Young-diagram inequalities for an SU(3) strip with five sites and one pentagon per cell

For each n ∈ ℤ, the sites aₙ, bₙ, cₙ, dₙ and fₙ have three states (colours), P swaps two sites, and

H = Σₙ [4 [P(aₙ, bₙ) + P(dₙ, fₙ) + P(bₙ, fₙ)] + 3 [P(aₙ, cₙ) + P(cₙ, dₙ) + P(fₙ, bₙ₊₁)]].

Bound the ground-state energy per cell, e, in exact rationals.

Bounds and percentage ranges are rounded outwards (lower ends down, upper ends up), but values after ≈ are rounded to the nearest. The gap and percentages come from the printed bounds.

Averaged over n, let x = ⟨P(aₙ, bₙ) + P(dₙ, fₙ)⟩/2, y = ⟨P(aₙ, cₙ) + P(cₙ, dₙ)⟩/2, z = ⟨P(bₙ, fₙ)⟩ and u = ⟨P(fₙ, bₙ₊₁)⟩, so that e = 8x + 6y + 4z + 3u. A block here is two groups of sites, with one coupling inside each and one between them. The sum P(A) of all swaps in a group equals Σ(column − row) over the boxes of its Young diagram, which has at most three rows and is written by row lengths. The swaps across are P(A; B) = P(A ∪ B) − P(A) − P(B), and α⊗β → γ gives the diagrams of A, B and A ∪ B. A block's lowest level, averaged over its images under the lattice's symmetries, is a linear inequality on the means, and a linear program combines these.

Single bonds give x ≥ −1, y ≥ −1, z ≥ −1 and u ≥ −1, so e ≥ −8 − 6 − 4 − 3 = −21. Such blocks of three gain nothing in x, y, z and u alone.

Blocks of four sites:
- P(b₁, d₁, b₂; f₁) is least for [21]⊗[1] → [211], at −2 − 0 = −2, so x + z + u ≥ −2 (the last optimum had −3).
Then e = 5x + 3(x + z + u) + 6y + z ≥ −5 − 6 − 6 − 1 = −18. An optimal point is x = −1, y = −1, z = −1, u = 0. Such blocks of five or six gain nothing in x, y, z and u alone.

Bring in the uncoupled p = ⟨P(bₙ, cₙ) + P(cₙ, fₙ)⟩/2, which must cancel in the end:
- P(b₁, d₁; c₁, f₁) is least for [11]⊗[2] → [211], at −2 + 1 − 1 = −2, tied with [2]⊗[11] → [211] and [2]⊗[2] → [22], so x + y + z + p ≥ −2.
- 2P(b₁, c₁; a₁) − P(b₁, c₁) is least for [11]⊗[1] → [111], at 2(−3 + 1) − (−1) = −3, tied with [2]⊗[1] → [21], so 2x + 2y − p ≥ −3.
Then e = 2(x + y + z + p) + 2(2x + 2y − p) + 2(x + z + u) + u ≥ −4 − 6 − 4 − 1 = −15. An optimal point is x = −1/2, y = −1, z = −1/2, u = −1, p = 0.

Bring in the uncoupled q = ⟨P(dₙ, bₙ₊₁) + P(fₙ, aₙ₊₁)⟩/2, r = ⟨P(aₙ, fₙ) + P(bₙ, dₙ)⟩/2 and t = ⟨P(aₙ, dₙ)⟩, which must cancel in the end:
- P(a₁, b₁, c₁, d₁, f₁) is least in [221], at −1 − 2 + 1 = −2, so 2x + 2y + z + 2p + 2r + t ≥ −2.
- P(b₁, d₁, a₂, b₂; f₁) is least for [22]⊗[1] → [221], at −2 − 0 = −2, tied with [31]⊗[1] → [311], so x + z + u + q ≥ −2.
- 2P(b₁, d₁; f₁) − P(b₁, d₁) is least for [11]⊗[1] → [111], at 2(−3 + 1) − (−1) = −3, tied with [2]⊗[1] → [21], so 2x + 2z − r ≥ −3.
- P(a₁, f₁; b₁, d₁) is least for [11]⊗[2] → [211], at −2 + 1 − 1 = −2, tied with [2]⊗[11] → [211] and [2]⊗[2] → [22], so 2x + z + t ≥ −2.
- 2P(f₁, a₂; b₂) − P(f₁, a₂) is least for [11]⊗[1] → [111], at 2(−3 + 1) − (−1) = −3, tied with [2]⊗[1] → [21], so 2x + 2u − q ≥ −3.
- 2P(a₁, d₁; c₁) − P(a₁, d₁) is least for [11]⊗[1] → [111], at 2(−3 + 1) − (−1) = −3, tied with [2]⊗[1] → [21], so 4y − t ≥ −3.
Then e = (2/5)(2x + 2y + z + 2p + 2r + t) + (4/5)(2x + 2y − p) + (3/4)(x + z + u) + (3/4)(x + z + u + q) + (4/5)(2x + 2z − r) + (1/2)(2x + z + t) + (3/4)(2x + 2u − q) + (9/10)(4y − t) ≥ −4/5 − 12/5 − 3/2 − 3/2 − 12/5 − 1 − 9/4 − 27/10 = −291/20 = −14.55. An optimal point is x = −13/20, y = −4/5, z = −1/2, u = −17/20, p = 1/10, q = 0, r = 7/10, t = −1/5.

All two-group blocks of up to six among seven consecutive sites (ordered a₁, b₁, c₁, d₁, f₁, a₂, …), with 19 unknowns, give e ≥ −157/11 ≈ −14.2727 from 11 inequalities, a separate certificate that is not printed. The uncoupled p, q, r and t were picked with hindsight, by trying subsets of the means in this program's certificate.

From above, take products of antisymmetrized blocks. A swap is −1 inside one, and between blocks its mean is the chance of equal colours. Periods of 1 and 2 cells were searched.
- Single sites, repeated every cell: give colour 1 to a₁, d₁, colour 2 to b₁, c₁ and colour 3 to f₁. Then x = 0, y = 0, z = 0 and u = 0, so e ≤ 0.
- Pairs, repeated every cell: antisymmetrize a₁b₁ in colours {1, 2} and c₁d₁ in colours {1, 2}; give colour 3 to f₁. Then x = (−1 + 0)/2 = −1/2, y = (−1 + 1/2)/2 = −1/4, z = 0 and u = 0, so e ≤ −11/2 = −5.5.
- Up to three sites, repeated every two cells: antisymmetrize a₁b₁c₁ in a singlet, d₁f₁ in colours {1, 2}, a₂b₂ in colours {1, 3} and c₂d₂f₂ in a singlet. Then x = −1, y = (2×1/3 − 2×1)/4 = −1/3, z = 1/3 and u = (1/4 + 1/3)/2 = 7/24, so e ≤ −187/24 ≈ −7.7917.

Numerically, weighted clusters of 9 sites certify e ≥ −12.830 (0.3 s for the best cluster tried), and a matrix-product state of bond dimension 32 certifies e ≤ −11.796 (3 s). The gap between the rational bounds −157/11 (from all two-group blocks) and −187/24 is 6.48, about 34% of the best upper bound's depth below the infinite-temperature energy of 7. By the numerical bounds, the rational lower bound's own error is 22 to 39% of that gap.

The matrix-product state has x = −0.645, y = −0.695, z = −0.350, u = −0.356, p = 0.123, q = 0.192, r = 0.515 and t = 0.053 (uncertified). Its excess over −291/20, which includes its own error, is the sum of each inequality's slack times its multiplier:

inequality | slack | multiplier | product
2x + 2y + z + 2p + 2r + t ≥ −2 | 0.299 | 2/5 | 0.120
2x + 2y − p ≥ −3 | 0.197 | 4/5 | 0.158
x + z + u ≥ −2 | 0.649 | 3/4 | 0.487
x + z + u + q ≥ −2 | 0.841 | 3/4 | 0.631
2x + 2z − r ≥ −3 | 0.495 | 4/5 | 0.396
2x + z + t ≥ −2 | 0.413 | 1/2 | 0.207
2x + 2u − q ≥ −3 | 0.806 | 3/4 | 0.605
4y − t ≥ −3 | 0.167 | 9/10 | 0.150

These products, from the rounded means, add up to 2.754.

With coupling J on the y and u bonds, e = 8x + 2Jy + 4z + Ju. Leaving out the uncoupled pairs, the inequalities above give:

J | optimal x, y, z, u | e ≥
0 to 4 | −1, −1, −1, 0 | −12 − 2J
4 to 16 | −1, −1, 0, −1 | −8 − 3J